Three lower bounds compared for a linear rotor in an axial field

(a) A linear rotor has H = L² + V with V = (1/4) cos θ + (1/2) cos²θ, in units of its rotational constant. E₀ is its lowest energy with L_z = 2. Bound E₀ by a solvable potential, by a factorization and by Temple's inequality.
(b) As in (a), with V = (1/4) cos θ + cos²θ.
(c) As in (a), with V = (1/4) cos θ + 4 cos²θ.

Bounds are rounded outwards (lower ones down, upper ones up), and energy variances are rounded up. Gaps, percentages and ratios of misses come from the rounded numbers as printed.

(a) Writing ψ = f(θ) sin²θ e^(2iϕ) turns H into −∇² + V on f, where ∇²f = f″ + 5f′ cot θ, with weight sin⁵θ, and V gains the constant 6. With c = cos θ ∈ [−1, 1] and the constant 6 included, V = c²/2 + c/4 + 6.

Without V, level n is n(n + 5). Since
  V − 191/32 = c²/2 + c/4 + 1/32 = (1/2)(c + 1/4)² ≥ 0
min–max gives E₀ ≥ 191/32.

For real W(θ), integrating ‖f′ + Wf‖² by parts gives H = A†A + U, with A = d/dθ + W and U = V + div W − W², where div W = W′ + 5W cot θ. As A†A ≥ 0, E₀ ≥ inf U, and a number lies under U if the difference can be written with no negative term. With W = a sin θ, U = (a² + 1/2)c² + (6a + 1/4)c + 6 − a², and inf U is largest near a = −0.0395. For W = −(1/20) sin θ,
  div W = −3c/10 and W² = 1/400 − c²/400
  U = 201c²/400 − c/20 + 2399/400
  U − 4797/800 = 201c²/400 − c/20 + 1/800 = (1/2)(c − 1/20)² + c²/400 ≥ 0
so E₀ ≥ 4797/800 = 5.99625.

Let E₁ be the next level in this sector. Without V, level n is n(n + 5). Since
  V − 191/32 = c²/2 + c/4 + 1/32 = (1/2)(c + 1/4)² ≥ 0
min–max gives E₁ ≥ 6 + 191/32 = 383/32 > 35/3. If E₁ ≥ ρ, then (H − E₀)(H − ρ) ≥ 0, so a state of mean energy η < ρ and variance σ² gives Temple's bounds η − σ²/(ρ − η) ≤ E₀ ≤ η.

For f = 1 − c/15, (H − 6)f = −c³/30 + 29c²/60 − 3c/20. Averaging over the normalized measure, ⟨cⁿ⁺²⟩/⟨cⁿ⟩ = (n + 1)/(n + 7) and odd moments vanish, so ⟨c²⟩ = 1/7, ⟨c⁴⟩ = 1/21 and ⟨c⁶⟩ = 5/231. Then
  ‖f‖² = ⟨c²/225 − 2c/15 + 1⟩ = 1/1575 + 1 = 1576/1575
  (f, (H − 6)f) = ⟨c⁴/450 − 59c³/900 + 37c²/75 − 3c/20⟩ = 1/9450 + 37/525 = 667/9450
  ‖(H − 6)f‖² = ⟨c⁶/900 − 29c⁵/900 + 877c⁴/3600 − 29c³/200 + 9c²/400⟩ = 1/41580 + 877/75600 + 9/2800 = 617/41580
so η = 6 + (667/9450)/(1576/1575) = 57403/9456 and σ² = (617/41580)/(1576/1575) − (667/9456)² < 0.00986. Thus E₀ ≥ 57403/9456 − 0.00986/(35/3 − 57403/9456) > 6.06877.

So 6.06877 ≤ E₀ ≤ 6.07054, a gap of 0.029% of the height above the bottom of the well (6.10). Numerically (uncertified) E₀ ≈ 6.069502. On the same scale the lower bounds 5.96875, 5.99625 and 6.06877 miss it by 1.7%, 1.2% and 0.012%, and the upper by 0.017%. Here Temple's inequality comes 0.073252/0.000732 ≈ 100 times closer than the factorization.

(b) With c = cos θ ∈ [−1, 1] and the constant 6 included, V = c² + c/4 + 6.

Without V, level n is n(n + 5). Since
  V − 383/64 = c² + c/4 + 1/64 = (c + 1/8)² ≥ 0
min–max gives E₀ ≥ 383/64.

With W = ac sin θ, U = a²c⁴ + (−a² + 7a + 1)c² + c/4 + 6 − a, and inf U is largest near a = −0.0941. For W = −(c/12) sin θ,
  div W = 1/12 − 7c²/12 and W² = c²/144 − c⁴/144
  U = c⁴/144 + 59c²/144 + c/4 + 73/12
  U − 151/25 = c⁴/144 + 59c²/144 + c/4 + 13/300 = (75/208)(c + 26/75)² + c⁴/144 + 23c²/468 ≥ 0
so E₀ ≥ 151/25 = 6.04.

Without V, level n is n(n + 5). Since
  V − 383/64 = c² + c/4 + 1/64 = (c + 1/8)² ≥ 0
min–max gives E₁ ≥ 6 + 383/64 = 767/64 > 35/3.

For f = 1, (H − 6)f = c² + c/4. Averaging over the normalized measure, ⟨cⁿ⁺²⟩/⟨cⁿ⟩ = (n + 1)/(n + 7) and odd moments vanish, so ⟨c²⟩ = 1/7 and ⟨c⁴⟩ = 1/21. Then
  (f, (H − 6)f) = ⟨c² + c/4⟩ = 1/7
  ‖(H − 6)f‖² = ⟨c⁴ + c³/2 + c²/16⟩ = 1/21 + 1/112 = 19/336
so η = 6 + 1/7 = 43/7 and σ² = 19/336 − (1/7)² = 85/2352. Thus E₀ ≥ 43/7 − (85/2352)/(35/3 − 43/7) = 11389/1856 > 6.1363.

So 6.1363 ≤ E₀ ≤ 6.1429, a gap of 0.11% of the height above the bottom of the well (6.16). Numerically (uncertified) E₀ ≈ 6.13954. On the same scale the lower bounds 5.9843, 6.0400 and 6.1363 miss it by 2.5%, 1.6% and 0.053%, and the upper by 0.055%. Here Temple's inequality comes 0.09954/0.00324 ≈ 31 times closer than the factorization.

(c) With c = cos θ ∈ [−1, 1] and the constant 6 included, V = 4c² + c/4 + 6.

Without V, level n is n(n + 5). Since
  V − 1535/256 = 4c² + c/4 + 1/256 = 4(c + 1/32)² ≥ 0
min–max gives E₀ ≥ 1535/256.

With W = ac sin θ, U = a²c⁴ + (−a² + 7a + 4)c² + c/4 + 6 − a, and inf U is largest near a = −0.495. For W = −(c/2) sin θ,
  div W = 1/2 − 7c²/2 and W² = c²/4 − c⁴/4
  U = c⁴/4 + c²/4 + c/4 + 13/2
  U − 103/16 = c⁴/4 + c²/4 + c/4 + 1/16 = (1/4)(c + 1/2)² + c⁴/4 ≥ 0
so E₀ ≥ 103/16 > 6.437.

Without V, level n is n(n + 5). Since
  V − 47/8 = 4c² + c/4 + 1/8 = 4(c + 1/32)² + 31/256 ≥ 0
min–max gives E₁ ≥ 6 + 47/8 = 95/8.

For f = 1, (H − 6)f = 4c² + c/4. Averaging over the normalized measure, ⟨cⁿ⁺²⟩/⟨cⁿ⟩ = (n + 1)/(n + 7) and odd moments vanish, so ⟨c²⟩ = 1/7 and ⟨c⁴⟩ = 1/21. Then
  (f, (H − 6)f) = ⟨4c² + c/4⟩ = 4/7
  ‖(H − 6)f‖² = ⟨16c⁴ + 2c³ + c²/16⟩ = 16/21 + 1/112 = 37/48
so η = 6 + 4/7 and σ² = 37/48 − (4/7)² = 1045/2352. Thus E₀ ≥ 46/7 − (1045/2352)/(95/8 − 46/7) = 1051/162 > 6.487.

So 6.487 ≤ E₀ ≤ 6.572, a gap of 1.3% of the height above the bottom of the well (6.55). Numerically (uncertified) E₀ ≈ 6.5413. On the same scale the lower bounds 5.996, 6.437 and 6.487 miss it by 8.3%, 1.6% and 0.83%, and the upper by 0.47%. Here Temple's inequality comes 0.1043/0.0543 ≈ 1.9 times closer than the factorization.